Density-matrix conditions for a six-site cluster with 10 bonds in the Hubbard model

The six sites have one orbital each, and the 10 bonds are 1–2–3–4–5–6, 1–4, 1–5, 2–4, 2–5 and 3–5. The Hamiltonian is H = −t Σ hᵢⱼ + U Σ nᵢ↑nᵢ↓, where hᵢⱼ = Σσ (c†ᵢσ cⱼσ + h.c.) hops along a bond. Here t = 1 and U = 3, so energies are in units of t.

We bound E₀, the lowest energy of this finite lattice model with six electrons and any spin, by minimizing ⟨H⟩ under conditions that every two-electron density matrix obeys. The dual solutions are verified in interval arithmetic.

Bounds are rounded outwards (lower ones down, upper ones up). Gaps, gains and their percentages come from the printed numbers, and those marked ≤ are rounded up.

The one-electron levels are −3.710, −0.441, 0, 1, 1.384 and 1.767, so six free electrons close a shell below a gap of 1.000. The best determinant found, which breaks spin symmetry with |n↑ − n↓| up to 0.76, gives E₀ ≤ −3.852 and a Lanczos vector of spin 0 over 400 determinants gives E₀ ≤ −4.322, a correlation energy of 0.470.

Averaged over spin rotations and the four permutations of the sites that preserve H, the one- and two-electron density matrices have 153 distinct entries, which fix ⟨H⟩ and are tied by ⟨Σnᵢ⟩ = 6 and ⟨c†c(Σnᵢ − 6)⟩ = 0. Condition D asks for ⟨A†A⟩ ≥ 0 for every combination A of products cc, which gives blocks of 21 singlet and 15 triplet pairs. Alone, it lets all 15 electron pairs take the ground state of two electrons with the one-body terms divided by 5. That energy is at least −1.2462 for a singlet and −0.8303 for a triplet, so E₀ ≥ 15×(−1.2462) = −18.6930. This puts 5.51 electrons in one orbital.

Q does the same for c†c†, and G for c†c less a constant, with 36 charge and 36 spin operators. T1 and T2 ask for ⟨A†A + AA†⟩ ≥ 0 with A made of ccc or of c†cc, in which three-electron terms cancel; T2 has 216 spin-½ and 90 spin-3/2 operators. Symmetry splits the blocks further.

conditions | largest block | seconds | E₀ ≥ | gap/correlation energy
DQ | 12 | 0.06 | −5.156 | 177%
DG | 18 | 0.08 | −4.674 | 75%
DQG | 18 | 0.1 | −4.561 | 51%
DQG + T1 | 28 | 0.2 | −4.461 | 30%
DQG + T2 terms within a bond | 31 | 0.2 | −4.560 | 51%
DQG + T2 terms on any two sites | 46 | 0.2 | −4.517 | 41%
DQG + T1 + T2 | 88 | 0.5 | −4.382 | 13%

The optima found violate the missing conditions by these lowest eigenvalues, for A with a unit vector of coefficients over distinct products of spin orbitals.

optimum | Q (singlet, triplet) | G (charge, spin) | T1 (spin ½, 3/2) | T2 (spin ½, 3/2)
D | −1.8, −1.8 | −1.4, −11 | −1.9, −1.9 | −11, −11
DQ | imposed | −0.22, −0.21 | −0.088, −0.069 | −0.32, −0.24
DG | −0.12, −0.0092 | imposed | −0.15, −0.025 | −0.17, −0.052
DQG | imposed | imposed | −0.041, −0.023 | −0.048, −0.032
DQG + T1 | imposed | imposed | imposed | −0.015, −0.019

A most violated T2 operator at the DQG optimum has 0.02%, 60.09% and 39.89% of its weight on one, two and three sites. Of the 0.179 that T1 and T2 gain together, T1 alone brings 56% and T2 within bonds 1%. Taking one block out of DQG lowers its unrounded bound by 0.155 for D's singlets, 0.155 for G's spin block, 0.108 for Q's singlets, 0.012 for G's charge block and 0.001 for Q's triplets, and by under 0.001 for D's triplets. Some of the uncertified optimal moments compare with the symmetry-averaged trial state's as follows.

moment | DQ | DQG | all five | trial state
⟨n₁⟩ | 1.047 | 1.012 | 1.015 | 0.901
⟨n₂⟩ | 0.897 | 0.932 | 0.926 | 1.030
⟨n₅⟩ | 1.007 | 0.990 | 0.996 | 1.005
⟨n₆⟩ | 1.105 | 1.122 | 1.122 | 1.134
⟨n₁↑n₁↓⟩ | 0.105 | 0.111 | 0.123 | 0.060
⟨n₂↑n₂↓⟩ | 0.042 | 0.073 | 0.090 | 0.113
⟨n₅↑n₅↓⟩ | 0.096 | 0.127 | 0.142 | 0.149
⟨n₆↑n₆↓⟩ | 0.139 | 0.180 | 0.184 | 0.194
⟨h₁₂⟩ | 0.713 | 0.710 | 0.719 | 0.798
⟨h₁₅⟩ | 0.450 | 0.502 | 0.474 | 0.445
⟨h₂₄⟩ | 0.783 | 0.551 | 0.571 | 0.060
⟨h₂₅⟩ | 0.329 | 0.372 | 0.382 | 0.362
⟨h₅₆⟩ | 1.554 | 1.445 | 1.477 | 1.526
⟨S₁·S₂⟩ | −0.235 | −0.180 | −0.191 | −0.356
⟨S₁·S₅⟩ | −0.060 | −0.055 | −0.044 | −0.044
⟨S₂·S₄⟩ | −0.227 | −0.028 | −0.047 | 0.157
⟨S₂·S₅⟩ | −0.015 | 0.015 | 0.003 | 0.019
natural occupation 2 | 1.840 | 1.753 | 1.763 | 1.800
natural occupation 3 | 1.464 | 1.325 | 1.306 | 1.000
natural occupation 4 | 0.506 | 0.657 | 0.641 | 1.000
natural occupation 5 | 0.160 | 0.208 | 0.212 | 0.169

As the electron number N varies, the first three rungs give these lower bounds.

N | best determinant | trial spin | E₀ ≤ | DQ | DG | DQG | last gap/correlation energy
2 | −6.82376 | 0 | −6.94934 | −6.94935 | −6.94935 | −6.94935 | ≤0.01%
3 | −7.091 | 1/2 | −7.240 | −7.425 | −7.270 | −7.257 | 11%
4 | −6.688 | 1 | −6.880 | −7.244 | −6.979 | −6.974 | 49%
5 | −5.414 | 1/2 | −5.905 | −6.550 | −6.120 | −6.075 | 35%
6 | −3.852 | 0 | −4.322 | −5.156 | −4.674 | −4.561 | 51%
7 | −1.710 | 1/2 | −2.254 | −2.876 | −2.615 | −2.383 | 24%
8 | 1.307 | 1 | 0.970 | 0.650 | 0.278 | 0.898 | 21%